An interlayer exciton

The carriers' planes are d = 1 apart, so v = 1/√(r² + 1). In excitonic units the relative motion in the continuum plane has H = −½∇² + V, with V = −v. Enclose E, the lowest level with angular momentum m = 3.

Bounds are rounded outwards (lower ones down, upper ones up), and coefficients so as to lower each tangent and raise the parabola. Gaps and percentages come from the printed numbers.

On radial functions, with measure r dr, H = −½(d²/dr² + (1/r)d/dr) + 4.5/r² + V. Near 0, v ≈ 1 − 0.5r², and far out v ≈ 1/r − 0.5/r³. Since V ≥ −1/r, the Coulomb level with no nodes, n = 7/2, gives E ≥ −1²/(2·3.5²) = −2/49. V is convex in 1/r, so it lies above its tangent at r = 12, −0.00058 − 0.9897/r. Hence E ≥ −0.00058 − 0.9897²/(2·3.5²) ≥ −0.04056. V is concave in r², so it lies below the parabola −0.0934 + 0.0001214r² that touches at r = 16. Its frequency is ω = √0.0002428, so E ≤ −0.0934 + 4ω ≤ −0.031.

The positive function ψ = r³ (r + 0.22)^(0.0286) exp(−0.28r) has
  Hψ/ψ = V − 0.0392 + 0.525/r + 0.463008/(r + 0.22) + 0.01389102/(r + 0.22)².
Interval arithmetic shows that this exceeds −0.0415 everywhere, so by Barta's theorem E does too.
Some values, each from the unrounded v:
r | r·v | V | tangent | parabola | Hψ/ψ
0.4 | 0.371 | −0.928 | −2.47 | −0.0934 | 1.13
1 | 0.707 | −0.707 | −0.990 | −0.0933 | 0.168
4 | 0.970 | −0.243 | −0.248 | −0.0915 | −0.0400
7 | 0.990 | −0.141 | −0.142 | −0.0875 | −0.0412
10 | 0.995 | −0.0995 | −0.0996 | −0.0813 | −0.0408
20 | 0.999 | −0.0499 | −0.0501 | −0.0448 | −0.0400
40 | 1.00 | −0.0250 | −0.0253 | 0.101 | −0.0395
70 | 1.00 | −0.0143 | −0.0147 | 0.501 | −0.0394

Temple's E ≥ ⟨H⟩ − variance/(ρ − ⟨H⟩) needs a floor ρ under all but one level of m = 3. The tangent at r = 20, with n = 9/2, gives −0.00013 − 0.9963²/(2·4.5²) ≥ −0.02464. That is used as ρ. The trial φ = r³ (1 + 0.35r)exp(−0.35r) has Hφ = r³ (0.49 − 0.0214375r)exp(−0.35r) + Vφ, so ⟨H⟩ ≈ 0.04083 − 0.08108 = −0.04025, the first term being kinetic, with variance 1.21e-5. Subtracting 1.21e-5/0.0156 gives E ≥ −0.04103.

Lehmann's and Ritz's bounds from r³ (1 + αr)exp(−αr), with a geometric sequence of α chosen afresh in each row. The moments (uncertified) are Ritz's, and the variance is that of the mixture with the highest Temple bound. Gaps are relative to the binding at the best upper bound.
functions | first α | ratio | ⟨r⟩ | ⟨v⟩ | variance | lower | upper | gap/binding | seconds, given the α
1 | 0.35 | – | 13.8 | 0.0811 | 1.2e-5 | −0.04103 | −0.04024 | 0.020 | 0.007
2 | 0.33 | 2 | 14.2 | 0.0799 | 9.6e-7 | −0.040435 | −0.040379 | 0.0014 | 0.009
3 | 0.33 | 1.5 | 14.0 | 0.0805 | 3.0e-7 | −0.040396 | −0.040381 | 3.7e-4 | 0.01
5 | 0.3 | 1.3 | 14.2 | 0.0800 | 2.1e-8 | −0.04039260 | −0.04039221 | 9.7e-6 | 0.01
8 | 0.3 | 1.2 | 14.2 | 0.0800 | 1.0e-10 | −0.0403922708 | −0.0403922667 | 1.0e-7 | 0.02

So −0.0403922708 ≤ E ≤ −0.0403922667. Half of the variance comes from r < 4.7 with one function, and from r < 2.0 with 8. Relative to the binding energy, the earlier lower bounds fall short of the best upper one by 1.0% (Coulomb), 0.42% (tangent) and 2.7% (Barta).

Some low levels:
m, level | tangent | parabola | lower | upper
0, 1 | −0.59 | −0.334 | −0.433828 | −0.433827
1, 1 | −0.1931 | −0.1182 | −0.174084 | −0.174082
0, 2 | −0.1931 | −0.0548 | −0.121176 | −0.121172
2, 1 | −0.0782 | −0.0548 | −0.076597 | −0.076596
1, 2 | −0.0782 | −0.031 | −0.069467 | −0.069465
0, 3 | −0.0782 | −0.01996 | −0.054799 | −0.054798
So 2p lies at least 0.0529 below 2s, with which 1/r makes it degenerate. The first two s levels' upper bounds give binding energies in the ratio 3.6, against 9 for 1/r.